The bottom of a frustrated band on an infinite decorated chain of three sites per cell

The operator cᵢ† puts a particle on site i. H is the sum of h over all shifts of the site numbers by multiples of 3. Enclose the lowest one-particle energy E₀ for
  (a) h = (c₁†c₃ + 2c₂†c₃ + c₂†c₄ − 2c₂†c₆ − 2c₃†c₄ + 2c₃†c₅ + h.c.)
  (b) h = (c₁†c₃ − c₂†c₃ + c₂†c₄ + c₂†c₆ + c₃†c₄ + c₃†c₅ + h.c.) + 2c₁†c₁ + 2c₂†c₂
  (c) h = (c₁†c₃ + c₂†c₃ + c₂†c₄ + 2c₂†c₆ + c₃†c₄ + 2c₃†c₅ + h.c.) + c₁†c₁ + c₂†c₂ + c₃†c₃
  (d) h = (−c₁†c₃ + c₂†c₃ − c₂†c₄ + 2c₂†c₆ + 2c₃†c₄ + c₃†c₅ + h.c.) − c₁†c₁ + c₂†c₂

Bounds, including intermediate ones, are rounded outwards (lower ones down, upper ones up). Percentages come from the rounded numbers as printed.

(a) For amplitudes that gain a phase z = exp(ik) per cell, H becomes
  [0, z⁻¹, 1 − 2z⁻¹]
  [z, 0, 2 − 2z + 2z⁻¹]
  [1 − 2z, 2 − 2z⁻¹ + 2z, 0]
Making every hopping negative can only lower E₀, as replacing ψ by |ψ| shows. The least ratio Hψ/ψ of any positive ψ is then a lower bound (Barta). With all hoppings negative and z = 1, (5, 8, 9) goes to (−35, −59, −63), so E₀ ≥ −59/8 ≥ −7.38.

With the true signs, and x = cos k in [−1, 1], the leading minors of H + 5.5 are
  5.5
  29.25
  96x² + 26x + 7.375 ≥ 5.6145, least at x ≈ −0.135
The last is never negative and the others are positive, so by Sylvester's criterion E₀ ≥ −5.5. But det(H + 5.4) = 94.4x² + 25.6x + 1.064 is −0.552 at x = −0.1, so a level lies below −5.4.

Hence −5.5 ≤ E₀ ≤ −5.4, a gap of 1.9% of the upper bound's depth below the spectrum's mean (at 0). Numerically (uncertified) E₀ ≈ −5.4109, so the lower bound has 89% of the slack.

(b) Now H(z) is
  [2, z⁻¹, 1 + z⁻¹]
  [z, 2, −1 + z + z⁻¹]
  [1 + z, −1 + z⁻¹ + z, 0]
With all hoppings negative and z = 1, (4, 5, 7) goes to (−11, −15, −23), so E₀ ≥ −23/7 ≥ −3.29.

With the true signs, the leading minors of H + 2.3 are
  4.3
  17.49
  −13.2x² + 10.6x + 25.327 ≥ 1.527, least at x = −1
So E₀ ≥ −2.3. But det(H + 2.2) = −12.8x² + 10.4x + 22.008 is −1.192 at x = −1, so a level lies below −2.2.

Hence −2.3 ≤ E₀ ≤ −2.2, a gap of 2.8% of the upper bound's depth below the spectrum's mean (at 4/3). Numerically E₀ ≈ −2.2448, so the lower bound has 55% of the slack.

(c) Now H(z) is
  [1, z⁻¹, 1 + z⁻¹]
  [z, 1, 1 + 2z + 2z⁻¹]
  [1 + z, 1 + 2z⁻¹ + 2z, 1]
With all hoppings negative and z = 1, (1, 2, 2) goes to (−5, −9, −10), so E₀ ≥ −5.

With the true signs, the leading minors of H + 4.2 are
  5.2
  26.04
  −75.2x² − 42x + 121.808 ≥ 4.608, least at x = 1
So E₀ ≥ −4.2. But det(H + 4.1) = −73.6x² − 41x + 114.251 is −0.349 at x = 1, so a level lies below −4.1.

Hence −4.2 ≤ E₀ ≤ −4.1, a gap of 2.0% of the upper bound's depth below the spectrum's mean (at 1). Numerically E₀ ≈ −4.1072, so the lower bound has 93% of the slack.

(d) Now H(z) is
  [−1, −z⁻¹, −1 + 2z⁻¹]
  [−z, 1, 1 + 2z + z⁻¹]
  [−1 + 2z, 1 + 2z⁻¹ + z, 0]
With all hoppings negative and z = 1, (7, 6, 8) goes to (−37, −33, −45), so E₀ ≥ −45/8 ≥ −5.63.

With the true signs, the leading minors of H + 4.2 are
  3.2
  15.64
  −21.6x² − 8.4x + 31.288 ≥ 1.288, least at x = 1
So E₀ ≥ −4.2. But det(H + 4.1) = −20.8x² − 8.2x + 27.021 is −1.979 at x = 1, so a level lies below −4.1.

Hence −4.2 ≤ E₀ ≤ −4.1, a gap of 2.4% of the upper bound's depth below the spectrum's mean (at 0). Numerically E₀ ≈ −4.1615, so the upper bound has 62% of the slack.